Casimir bounds for a Heisenberg magnet on a bow tie

Site i has spin sᵢ and spin vector Sᵢ (ħ = 1). Enclose the lowest eigenvalue E₀ of
  (a) H = S₁·S₂ + S₁·S₃ + S₂·S₃ + S₃·S₄ + S₃·S₅ + S₄·S₅, with all spins 1/2
  (b) H = 2S₁·S₂ + S₁·S₃ + S₂·S₃ + S₃·S₄ + S₃·S₅ + 2S₄·S₅, with all spins 1
  (c) H = 4S₁·S₂ + S₁·S₃ + S₂·S₃ + S₃·S₄ + S₃·S₅ + 4S₄·S₅, with all spins 1/2
  (d) H = 3S₁·S₂ + S₁·S₃ + 5S₂·S₃ + 5S₃·S₄ + S₃·S₅ + 3S₄·S₅, with spin 1 on sites 1, 2, 4 and 5; 2 on site 3

(a) Giving each term its own lowest eigenvalue, E₀ ≥ −9/2. Larger blocks can do better, and the addition of angular momenta solves some of them.

If the spins of two groups of sites add up to p ≥ q, the scalar product of their spin vectors is at least −q(p + 1). Allowing stars (a site with some of its neighbours), write H as the sum of the left sides in
  (1/2)S₁·(S₂ + S₃) ≥ −(1/2)·(1/2)·2 = −1/2
  (1/2)S₂·(S₁ + S₃) ≥ −1/2
  (1/2)S₃·(S₁ + S₂ + S₄ + S₅) ≥ −(1/2)·(1/2)·3 = −3/4
  (1/2)S₄·(S₃ + S₅) ≥ −1/2
  (1/2)S₅·(S₃ + S₄) ≥ −1/2
The shared terms add up: 1/2 + 1/2 = 1 for S₁·S₂, S₁·S₃, S₂·S₃, S₃·S₄, S₃·S₅, S₄·S₅. So E₀ ≥ −11/4 = −2.75.

Over all pairs of a group with total spin S, Σ Sᵢ·Sⱼ = [S(S+1) − Σ sᵢ(sᵢ+1)]/2. Allowing fully connected groups, write H as the sum of the left sides in
  S₁·S₂ + S₁·S₃ + S₂·S₃ ≥ (3/4 − 3·(3/4))/2 = −3/4
  S₃·S₄ + S₃·S₅ + S₄·S₅ ≥ −3/4
So E₀ ≥ −3/2 = −1.5.

For an upper bound, take the state with
  the singlets S₂·S₃ = S₄·S₅ = −3/4
  S₁ᶻ = 1/2
A bond between separate factors of the state gives ⟨Sᵢᶻ⟩⟨Sⱼᶻ⟩. This gives ⟨H⟩ = −3/4 − 3/4 = −3/2 = −1.5. The bounds meet, so E₀ = −3/2 = −1.5.

(b) Term by term, E₀ ≥ −16.

Allowing stars, write H as the sum of the left sides in
  S₁·(S₂ + S₃) ≥ −1·3 = −3
  S₂·(S₁ + S₃) ≥ −3
  S₄·(S₃ + S₅) ≥ −3
  S₅·(S₃ + S₄) ≥ −3
Here 1 + 1 = 2 for S₁·S₂, S₄·S₅. So E₀ ≥ −12.

Allowing fully connected groups, write H as the sum of the left sides in
  S₁·S₂ ≥ −1·2 = −2
  S₄·S₅ ≥ −2
  S₁·S₂ + S₁·S₃ + S₂·S₃ ≥ (0 − 3·2)/2 = −3
  S₃·S₄ + S₃·S₅ + S₄·S₅ ≥ −3
Here 1 + 1 = 2 for S₁·S₂, S₄·S₅. So E₀ ≥ −10.

For an upper bound, take the state with
  the singlets S₁·S₂ = S₄·S₅ = −2
  S₃ᶻ = 1
This gives ⟨H⟩ = 2·(−2) + 2·(−2) = −8.

Hence −10 ≤ E₀ ≤ −8, a gap of 25% of the trial energy's depth below the spectrum's mean (at 0). Numerically (uncertified) E₀ ≈ −8.0000, so the lower bound has all of the slack.

(c) Term by term, E₀ ≥ −9.

Allowing stars, write H as the sum of the left sides in
  2S₁·S₂ ≥ −2·(1/2)·(3/2) = −3/2
  2S₄·S₅ ≥ −3/2
  S₁·(S₂ + S₃) ≥ −(1/2)·2 = −1
  S₂·(S₁ + S₃) ≥ −1
  S₄·(S₃ + S₅) ≥ −1
  S₅·(S₃ + S₄) ≥ −1
Here 2 + 1 + 1 = 4 for S₁·S₂, S₄·S₅. So E₀ ≥ −7.

Allowing fully connected groups, write H as the sum of the left sides in
  3S₁·S₂ ≥ −3·(1/2)·(3/2) = −9/4
  3S₄·S₅ ≥ −9/4
  S₁·S₂ + S₁·S₃ + S₂·S₃ ≥ (3/4 − 3·(3/4))/2 = −3/4
  S₃·S₄ + S₃·S₅ + S₄·S₅ ≥ −3/4
Here 3 + 1 = 4 for S₁·S₂, S₄·S₅. So E₀ ≥ −6.

For an upper bound, take the state with
  the singlets S₁·S₂ = S₄·S₅ = −3/4
  S₃ᶻ = 1/2
This gives ⟨H⟩ = 4·(−3/4) + 4·(−3/4) = −6. The bounds meet, so E₀ = −6.

(d) Term by term, E₀ ≥ −48.

Allowing stars, write H as the sum of the left sides in
  3S₂·(S₁ + S₃) ≥ −3·1·4 = −12
  S₃·(S₂ + S₄) ≥ −2·3 = −6
  S₃·(S₁ + S₂ + S₄ + S₅) ≥ −2·5 = −10
  3S₄·(S₃ + S₅) ≥ −12
Here 3 + 1 + 1 = 5 for S₂·S₃; 1 + 1 + 3 = 5 for S₃·S₄. So E₀ ≥ −40.

Allowing fully connected groups, write H as the sum of the left sides in
  2S₂·(S₁ + S₃) ≥ −2·1·4 = −8
  2S₃·(S₂ + S₄) ≥ −2·2·3 = −12
  2S₄·(S₃ + S₅) ≥ −8
  S₁·S₂ + S₁·S₃ + S₂·S₃ ≥ (0 − 2·2 − 6)/2 = −5
  S₃·S₄ + S₃·S₅ + S₄·S₅ ≥ (0 − 6 − 2·2)/2 = −5
Here 2 + 1 = 3 for S₁·S₂, S₄·S₅; 2 + 2 + 1 = 5 for S₂·S₃, S₃·S₄. So E₀ ≥ −38.

For an upper bound, take the state with
  S₃ and S₂ + S₄ (spin 2) coupled to spin 0, with scalar product −6
  S₁ᶻ = S₅ᶻ = 1
In a group of sites at its largest spin p, Sᵢ acts as sᵢ/p times the group's spin, and an inner bond gives sᵢsⱼ. This gives ⟨H⟩ = 5·(−3) + 5·(−3) = −30.

Hence −38 ≤ E₀ ≤ −30, a gap of 27% of the trial energy's depth below the spectrum's mean (at 0). Numerically E₀ ≈ −31.1099, so the lower bound has 86% of the slack.